Thermal correlation of the spin-½ Heisenberg antiferromagnet on the CdSO₄ net with two types of bond at T = 10

The infinite CdSO₄ net has sites A and B in each cell (x,y,z). With a bare letter meaning cell 0, the bonds of type 1 are the translates of A–A(0,1,0), A–B and B–B(1,0,0); those of type 2 are the translates of A–B(0,0,−1). Each site has Pauli matrices σ = (X, Y, Z), and H is the sum of σᵢ·σⱼ over bonds of type 1 and (1/2) σᵢ·σⱼ over bonds of type 2. Bound ⟨Z₁Z₂⟩, where spin 1 is on A and spin 2 is on A(0,1,0), in any equilibrium state at temperature T = 10 that has all of H's symmetries.

Bounds are rounded outwards (lower ones down, upper ones up), unless marked "about". Gaps come from the printed numbers.

In equilibrium no local operator a can lower the free energy, which gives the energy–entropy balance ⟨a†[H,a]⟩/T ≥ ⟨a†a⟩ ln(⟨a†a⟩/⟨aa†⟩). The right side is convex, and so at least its tangent (1 + t)⟨a†a⟩ − c⟨aa†⟩ whenever c ≥ eᵗ.

Number the nearby sites 3 = A(0,−1,0), 4 = B, 5 = B(0,0,−1), 6 = A(0,2,0), 7 = B(0,1,0), 8 = B(0,1,−1). Then [H, Z₁] = −2iY₁X₂ − 2iY₁X₃ + 2iX₁Y₂ + 2iX₁Y₃ − 2iY₁X₄ + 2iX₁Y₄ − iY₁X₅ + iX₁Y₅, and so on. Symmetry, with complex conjugation, reduces the averages needed below to m₁ = ⟨Z₁Z₂⟩, m₂ = ⟨Z₁Z₄⟩, m₃ = ⟨Z₁Z₅⟩, m₄ = ⟨Z₂Z₃⟩, m₅ = ⟨Z₂Z₄⟩ and m₆ = ⟨Z₂Z₅⟩. Each inequality is scaled to whole numbers.

For a lower bound:
a = X₂ − X₁ − iY₁Z₂ + iZ₁Y₂ has ⟨a†a⟩ = 4 − 12m₁, ⟨aa†⟩ = 4 + 4m₁ and ⟨a†[H,a]⟩ = 16 − 72m₁ − 24m₂ − 12m₃ + 24m₄ + 24m₅ + 12m₆, and with t = 1, c = 11/4 gives 23 + 139m₁ − 12m₂ − 6m₃ + 12m₄ + 12m₅ + 6m₆ ≥ 0.
The positive operator (1 − X₂X₅)(1 − Y₂Y₅) gives 1 − 3m₆ ≥ 0.
The positive operator (1 − X₂X₄)(1 − Y₂Y₄) gives 1 − 3m₅ ≥ 0.
The positive operator (1 − X₂X₃)(1 − Y₂Y₃) gives 1 − 3m₄ ≥ 0.
Added with weights 1, 2, 4, 4, these make 33 + 139m₁ − 12m₂ − 6m₃ ≥ 0. As no m exceeds 1 in size, m₁ ≥ −51/139, about −0.367.

For an upper bound:
a = X₂ − X₁ + iY₁Z₂ − iZ₁Y₂ has ⟨a†a⟩ = 4 + 4m₁, ⟨aa†⟩ = 4 − 12m₁ and ⟨a†[H,a]⟩ = −16 − 40m₁ − 24m₂ − 12m₃ − 8m₄ − 8m₅ − 4m₆, and with t = 1/2, c = 5/3 gives −7 − 225m₁ − 18m₂ − 9m₃ − 6m₄ − 6m₅ − 3m₆ ≥ 0.
The positive operator (1 + X₂X₄)(1 + X₁X₄) gives 1 + m₁ + m₂ + m₅ ≥ 0.
Added with weights 1, 3, these make −4 − 222m₁ − 15m₂ − 9m₃ − 6m₄ − 3m₅ − 3m₆ ≥ 0. As no m exceeds 1 in size, m₁ ≤ 16/111, about 0.144.

Imposing this for every a on k connected sites, at 12 equally spaced t up to ±0.6875, with stationarity and positive density matrices on k + 1 sites, is a semidefinite program. Gaps are relative to the size of a 14-site cluster's uncertified −0.11.
k | shapes of k sites | unknown averages | m₁ ≥ | m₁ ≤ | gap | time
1 | 1 | 3 | −1.000 | 0.334 | 1213% | 0.08 s
2 | 3 | 7 | −0.266 | −0.043 | 203% | 0.3 s
3 | 4 | 75 | −0.174 | −0.067 | 97% | 3 s

At k = 3, the range is [−0.667, 0.334] without the balance inequalities, [−0.569, −0.060] with only the negative t, [−0.174, −0.058] with only the positive t, and [−0.178, −0.066] with four t up to ±0.5625. Leaving out stationarity changes neither end by as much as 0.001. At other temperatures, with the t spaced to suit, it is [−0.029, −0.023] at T = 40, [−0.065, −0.042] at T = 20, [−0.464, −0.064] at T = 5 and [−0.632, 0.002] at T = 5/2.